Magnetization steps of spins 1 on a centred wheel with 5 spokes

All 6 sites have spin s = 1. H = Σ J Sᵢ·Sⱼ over 10 bonds:
J = 1 on 1–2, 1–5, 1–6, 2–3, 2–6, 3–4, 3–6, 4–5, 4–6, 5–6
Bound the lowest energy E(S) of each total spin. With M the total Sᶻ, which M are provably the ground state's in H − hM?

Bounds on E(S) are rounded outwards (lower ones down, upper ones up). Gaps, steps and percentages come from the printed numbers.

The polarized state has E(6) = 10×1 = 10. A magnon Σ uᵢS⁻ᵢ lowers this by ε if εuᵢ = Σⱼ J sⱼ(uᵢ − uⱼ). Here Σⱼ J sⱼ is 3 on {1…5} and 5 on {6}, which leads to ε(ε − 6)(ε² − 7ε + 11)² = 0. The largest ε is 6. With each spin split into 2s spins 1/2, magnons are bosons whose hard cores and SᶻSᶻ repulsion (J > 0) only raise the energy, so E(6 − k) ≥ 10 − 6k, and ε is the saturation field. A mode with this ε has u = 1 on {1…5} and −5 on {6}.

For S = 4, split H − 5M into solvable pieces, whose minima add up to a lower bound. S(A) sums the spins on the sites A, and a ⊗ b → c gives the sizes of two spins and of their sum. M′ is a piece's own M:
  0.625 S₁·S₂ − 1.25M′ is least at 1 ⊗ 1 → 1: 0.625×(−1) − 1.25×1 = −1.875; likewise S₁·S₅, S₂·S₃, S₃·S₄ and S₄·S₅
  0.0625 S₆·S(1,2,3,4) − 0.25M′ is least at 1 ⊗ 4 → 3: 0.0625×(−5) − 0.25×3 = −1.0625; likewise S₆·S(1,2,3,5), S₆·S(1,2,4,5), S₆·S(1,3,4,5) and S₆·S(2,3,4,5)
  0.1875 S(1,2,6)² − 0.75M′ is least at spin 1: 0.1875×2 − 0.75×1 = −0.375; likewise S(1,5,6)², S(2,3,6)², S(3,4,6)² and S(4,5,6)²
Bonds in several pieces get their full J: 0.625 + 0.375 = 1 on 1–2; 2×0.375 + 4×0.0625 = 1 on 1–6 (and bonds equivalent by symmetry). The pieces' fields total 2×1.25 + 2×0.75 + 4×0.25 = 5 on 1…5; 5×0.75 + 5×0.25 = 5 on 6. Subtract the squares' s(s+1) terms, 5.625. The sum is −5×1.875 − 5×1.0625 − 5×0.375 − 5.625 = −22.1875, so at M = S, E(S) ≥ −22.1875 + 5S.

A moment bound minimizes ⟨H⟩ requiring only ⟨O†O⟩ ≥ 0 for spin polynomials O of a given degree (at degree 3, scalars and vectors on connected sites), and that S² acts as S(S+1) in the moments used. From degree 2 it also uses two facts about a sector's lowest state: ⟨[H, Sᵢ·Sⱼ×Sₖ]⟩ = 0, and ⟨[O, [H, O]]⟩ ≥ 0 for O = Σ c Sᵢ·Sⱼ. At S = 4 the sizes are 3 (<0.1 s), 21 (<0.1 s) and 73 (<0.1 s) moments. Certified bounds on E(S), with the pieces retuned for each S:
S | multiplets | magnons ≥ | pieces ≥ | degree 1 ≥ | degree 2 ≥ | degree 3 ≥ | trial ≤
5 | 5 | 4.000 | 3.095 | −0.654 | 3.999 | 3.999 | 4.000
4 | 15 | −2.000 | −2.188 | −3.879 | −1.001 | −1.001 | −0.999
3 | 29 | −8.000 | −5.834 | −6.379 | −3.889 | −3.674 | −3.618
2 | 40 | −14.000 | −8.750 | −8.154 | −5.997 | −5.800 | −5.618
1 | 36 | −20.000 | −10.834 | −9.196 | −7.331 | −7.092 | −6.920
0 | 15 | −26.000 | −11.250 | −9.367 | −7.833 | −7.616 | −7.566

Relative to the spectrum's width, about 10 + 7.566 = 17.566, the worst gaps to the trial energies are 105% for magnons (at S = 0), 22% for pieces (at S = 1), 26% for degree 1 (at S = 5), 2.3% for degree 2 (at S = 1) and 1.0% for degree 3 (at S = 2).

M = S is lowest wherever its trial energy − hS is below the lower bound − hS′ of every other spin S′. That proves these steps below saturation:
  M = 0 between h = 0 and −7.092 + 7.566 = 0.474
  M = 1 between h = −6.92 + 7.616 = 0.696 and −5.8 + 6.92 = 1.12
  M = 2 between h = −5.618 + 7.092 = 1.474 and −3.674 + 5.618 = 1.944
  M = 3 between h = −3.618 + 5.8 = 2.182 and −1.001 + 3.618 = 2.617
  M = 4 between h = −0.999 + 3.674 = 2.675 and 4 + 0.999 = 4.999
  M = 5 between h = 4 + 1.001 = 5.001 and 10 − 4 = 6
The widest of these, at 2/3 of the full M, spans 39% of the saturation field.